A one-dimensional cluster ABCD with contact forces

The real line holds one particle A of mass 1, one particle B of mass 2, one particle C of mass 3 and a fixed centre D. H = Σpᵢ²/2mᵢ + Σgᵢⱼδ(xᵢ − xⱼ) over six pairs (ħ = 1), where g(AB) = 0, g(AC) = −1, g(AD) = −1, g(BC) = −4, g(BD) = −2 and g(CD) = −1. Is ABCD stable, and where is the bottom E of its spectrum?

Decimal bounds, including those on the margin of stability, are rounded outwards (lower ones down, upper ones up). Percentages come from the printed bounds.

A pair of reduced mass μ has the cusp exp(−κ|x|), with κ = −μg: κ(AB) = 0 × 2/3 = 0, κ(AC) = 1 × 3/4 = 3/4, κ(AD) = 1 × 1 = 1, κ(BC) = 4 × 6/5 = 24/5, κ(BD) = 2 × 2 = 4 and κ(CD) = 1 × 3 = 3. So AC is bound at −½ × 3/4 × 1 = −3/8, AD is bound at −½ × 1 × 1 = −1/2, BC is bound at −½ × 24/5 × 4 = −48/5, BD is bound at −½ × 4 × 2 = −4 and CD is bound at −½ × 3 × 1 = −3/2.

Share each particle's kinetic energy equally among its attractive pairs (two for A, two for B, three for C), which then have reduced masses μ(AC) = 18/11, μ(AD) = 2, μ(BC) = 36/13, μ(BD) = 4 and μ(CD) = 9. That gives E ≥ −Σμg²/2 = −10431/286 ≥ −36.4721.

Barta: E is at least the least Hψ/ψ of any positive ψ. The product ψ of the six cusps cancels every δ, and decays in each gap at the rate a = Σκ of the pairs spanning it. With vᵢ = −∂ᵢ ln ψ/mᵢ, the twelve orderings up to reflection have
ordering | a | v | Hψ/ψ = −Σ½mv² | probability, rounded to sum to 1
ABCD | 7/4, 211/20, 8 | −7/4, −22/5, 17/20, 0 | −879/40 | 0.1229
ABDC | 7/4, 211/20, 171/20 | −7/4, −22/5, 0, 57/20 | −1323/40 | 0.1150
ACBD | 7/4, 44/5, 8 | −7/4, −47/20, 2/5, 0 | −399/40 | 0.1473
ACDB | 7/4, 44/5, 44/5 | −7/4, −47/20, 0, 22/5 | −1167/40 | 0.1339
ADBC | 7/4, 31/4, 171/20 | −7/4, 0, −2/5, 57/20 | −111/8 | 0.1565
ADCB | 7/4, 31/4, 44/5 | −7/4, 0, −7/20, 22/5 | −843/40 | 0.1521
BACD | 44/5, 211/20, 8 | −22/5, −7/4, 17/20, 0 | −879/40 | 0.0244
BADC | 44/5, 211/20, 171/20 | −22/5, −7/4, 0, 57/20 | −1323/40 | 0.0229
BCAD | 44/5, 31/4, 8 | −22/5, 7/20, −1/4, 0 | −783/40 | 0.0333
BDAC | 44/5, 44/5, 171/20 | −22/5, 0, 1/4, 57/20 | −1263/40 | 0.0274
CABD | 171/20, 44/5, 8 | −57/20, −1/4, 2/5, 0 | −99/8 | 0.0301
CBAD | 171/20, 31/4, 8 | −57/20, 2/5, −1/4, 0 | −99/8 | 0.0342
The least value, in ABDC and BADC, proves E ≥ −1323/40 = −33.0750. The probabilities go as 1/Πa, and averaging with their unrounded values gives E ≤ −206451/9896 ≤ −20.8620.

The v need not be a gradient. Squaring ∂ᵢ + mᵢvᵢ proves E ≥ −max Σ½mv² whenever the separation speeds of two neighbours, before and after their exchange, add up to at least −2g: 0 for AB, 2 for AC, 2 for AD, 8 for BC, 4 for BD and 2 for CD. The centre D keeps v = 0. The optimum rounds to this, with v reversed and negated in mirror images.
ordering | v | Σ½mv²
ABCD | −1.86, −4.5, 0.22, 0 | 22.0524
ABDC | −1.57, −3.67, 0, 2.22 | 22.09395
ACBD | −2.41, −3.57, −0.29, 0 | 22.1055
ACDB | −1.82, −2.1, 0, 3.71 | 22.0353
ADBC | −1.83, 0, 0.33, 3.68 | 22.09695
ADCB | −1.64, 0, −0.1, 4.55 | 22.0623
BACD | −4.5, −1.86, 0.18, 0 | 22.0284
BADC | −3.7, −1.6, 0, 2.18 | 22.0986
BCAD | −4.68, −0.32, −0.36, 0 | 22.1208
BDAC | −3.35, 0, 0.4, 2.68 | 22.0761
CABD | −3.79, −0.63, −0.65, 0 | 22.1671
CBAD | −3.83, −0.19, −0.17, 0 | 22.0539
In ABDC, for instance, AB has −2.1 + 2.1 = 0 with BADC, BD has 3.67 + 0.33 = 4 with ADBC and DC has 2.22 − 0.22 = 2 with ABCD. Hence E ≥ −22.1671.

For an upper bound, let the rate in a gap depend freely on the two groups that it separates: a = 1.8 for A–BCD, 8.4 for B–ACD, 8.9 for C–ABD, 9.8 for D–ABC, 10.1 for AB–CD, 9.7 for AC–BD and 9.1 for AD–BC.
ordering | probability | v | Σ½mv² | contacts Σga
ABCD | 0.1213 | −1.8, −4.15, 0.1, 0 | 18.86 | −40.4 − 9.8 = −50.2
ABDC | 0.1336 | −1.8, −4.15, 0, 89/30 | 32.04 | −20.2 − 8.9 = −29.1
ACBD | 0.1263 | −1.8, −79/30, −0.05, 0 | 12.02 | −1.8 − 38.8 − 19.6 = −60.2
ACDB | 0.1474 | −1.8, −79/30, 0, 4.2 | 29.66 | −1.8 − 9.7 − 16.8 = −28.3
ADBC | 0.1483 | −1.8, 0, 0.1, 89/30 | 14.83 | −1.8 − 18.2 − 35.6 = −55.6
ADCB | 0.1571 | −1.8, 0, 7/30, 4.2 | 19.34 | −1.8 − 9.1 − 33.6 = −44.5
BACD | 0.0260 | −4.2, −1.7, 0.1, 0 | 19.10 | −10.1 − 9.8 = −19.9
BADC | 0.0286 | −4.2, −1.7, 0, 89/30 | 32.29 | −10.1 − 8.9 = −19
BCAD | 0.0289 | −4.2, −7/30, −0.7, 0 | 17.97 | −33.6 − 9.1 − 9.8 = −52.5
BDAC | 0.0298 | −4.2, 0, 0.8, 89/30 | 31.16 | −16.8 − 9.7 − 8.9 = −35.4
CABD | 0.0255 | −89/30, −0.8, −0.05, 0 | 13.52 | −8.9 − 19.6 = −28.5
CBAD | 0.0272 | −89/30, −0.1, −0.7, 0 | 13.46 | −35.6 − 9.8 = −45.4
The unrounded entries give E ≤ −21.3060, and sums of 3, 8 and 24 such functions give −21.3895, −21.5845 and −21.6389 (1.0 s).

Against E ≤ −21.6389, relative gaps are 69% for shared kinetic energy, 53% for Barta and 2.0% for the unrounded v, whose bound is −22.0750 (0.15 s). Uncertified, the optimum's multipliers (and the trial state) give probability 0.171 (0.160) to ACDB, 0.159 (0.153) to ADCB and 0.172 (0.150) to ABDC, the trial state's three likeliest orderings, while ⟨δ⟩ is 1.43 (1.43) for AB, 1.58 (1.56) for AC, 1.66 (1.68) for AD, 5.78 (5.66) for BC, 6.13 (5.82) for BD and 5.55 (5.74) for CD.

The same bound on the fragments gives thresholds of at least −20.3694 for A + BCD, −101/10 for AD + BC, at least −10.0148 for D + ABC, −9/2 for C + ABD, −35/8 for AC + BD, at least −3.0554 for B + ACD and −3/2 for AB + CD. So ABCD is stable, by at least 1.2695, or about 5.9% of |E|.